A quantum dot of six unit cubes in two layers

Layer 1:
A · ·
B · ·
C D E

Layer 2:
· · ·
· · ·
F · ·

Layers are stacked along z, with x to the right and y up the page. Bound the lowest eigenvalue λ of the continuum −∇² in the union of A to F, with ψ = 0 on its surface. Then bound the probabilities of some well-occupied cubes.

Bounds, including those on probabilities, are rounded outwards (lower ones down, upper ones up). Gaps and the probabilities' ranges come from the printed bounds.

Enlarging the dot lowers λ, so the enclosing 3×3×2 box gives λ ≥ π²(1/9 + 1/9 + 1/4) ≥ 4.660. The ball of the same volume 6, with a radius just under 1.1273, lies lower too (Faber–Krahn), so λ ≥ π²/1.1273² ≥ 7.766. Along a wall-to-wall chord of length ℓ, the kinetic energy is at least π²/ℓ² per unit probability. Summed over the axis-parallel chords through a point, 1/ℓ² is 1/9 + 1/9 + 1/4 = 17/36 in C; 1/9 + 1 + 1 = 19/9 in A, B, D and E; 1/4 + 1 + 1 = 9/4 in F. So λ ≥ 17π²/36 ≥ 4.660.

A plane section, which costs at least its own lowest level (certified separately), can replace two of the chords. Each cube then pays for its section and for the chord normal to it.

normal | sections and their lower bounds | a cheapest cube | λ ≥
x | ABCF 9.35; D, E 19.73 | C: 9.35 + π²/9 | 10.44
y | CDEF 9.35; A, B 19.73 | C: 9.35 + π²/9 | 10.44
z | ABCDE 9.18; F 19.73 | C: 9.18 + π²/4 | 11.64

The inscribed 1×3×1 box ABC gives λ ≤ 19π²/9 ≤ 20.84. A better trial state mixes the normalized ground states of three boxes, each extended by zero: u₁ on ABC (1×3×1, level 20.84), u₂ on CDE (3×1×1, level 20.84) and u₃ on CF (1×1×2, level 22.21). Where they overlap, (∫uᵢuⱼ, ∫∇uᵢ·∇uⱼ) is (0.128, 1.55) for u₁u₂; (0.214, 2.89) for u₁u₃ and u₂u₃. These are rounded to the safe side, and ψ = 5u₁ + 5u₂ + 4u₃ has ∫ψ² ≥ 89.52 and ∫|∇ψ|² ≤ 1706.06, so λ ≤ 19.06.

Hersch's method gives each shared face its own number p, and adds p∫ψ² over that face to the energy on one side and −p∫ψ² on the other, which changes nothing in total. Each cube then separates into intervals with these Robin coefficients at their ends (∞ at walls), and λ is at least the lowest cube's level. The table gives each interval's two coefficients and its ground state, with rounded constants and coordinates measured within the cube, and adds up the exact levels, each rounded down.

cube | x ends: ground state | y | z | level ≥
A | (∞, ∞): sin(πx) | (−2, ∞): sinh(1.92(1−y)) | (∞, ∞): sin(πz) | 9.86 − 3.67 + 9.86 = 16.05
B | (∞, ∞): sin(πx) | (−2, 2): exp(−2y) | (∞, ∞): sin(πz) | 9.86 − 4.00 + 9.86 = 15.72
C | (∞, 2): sin(2.29x) | (∞, 2): sin(2.29y) | (∞, 2): sin(2.29z) | 5.23 + 5.23 + 5.23 = 15.69
D | (−2, 2): exp(−2x) | (∞, ∞): sin(πy) | (∞, ∞): sin(πz) | −4.00 + 9.86 + 9.86 = 15.72
E | (−2, ∞): sinh(1.92(1−x)) | (∞, ∞): sin(πy) | (∞, ∞): sin(πz) | −3.67 + 9.86 + 9.86 = 16.05
F | (∞, ∞): sin(πx) | (∞, ∞): sin(πy) | (−2, ∞): sinh(1.92(1−z)) | 9.86 + 9.86 − 3.67 = 16.05

Hence λ ≥ 15.69, set by C, which beats the planes' 11.64. Subdividing tightens this. Each row below uses the optimal p on its grid for the lower bound, and Rayleigh–Ritz with piecewise triquadratic functions for the upper one. Graded parts grow as 1:3:5 from both ends.

parts per side | numbers p | functions | lower | upper | gap/upper | time
1 | 5 | 11 | 15.76 | 17.55 | 10% | 8 ms
2 equal | 92 | 207 | 16.11 | 17.22 | 6.4% | 20 ms
4 equal | 944 | 2303 | 16.52 | 17.06 | 3.2% | 0.1 s
4 graded | 944 | 2303 | 16.67 | 17.03 | 2.1% | 0.1 s
6 graded | 3420 | 8591 | 16.81 | 17.00 | 1.1% | 0.8 s

Add a potential ±v where the ground state has probability P. As a trial state it gives λ(±v) ≤ λ ± vP, so with λ ≤ 17.00, Hersch's lower bounds on λ(+v) and λ(−v) confine P.

place | v | λ(+v) ≥ | λ(−v) ≥ | proved range of P | best trial state
C | 5 | 19.38 | 13.18 | 47.6% to 76.4% | 64.3%
B | 5 | 17.10 | 15.55 | 2.0% to 29.0% | 12.5%
F | 5 | 17.05 | 15.84 | 1.0% to 23.2% | 10.1%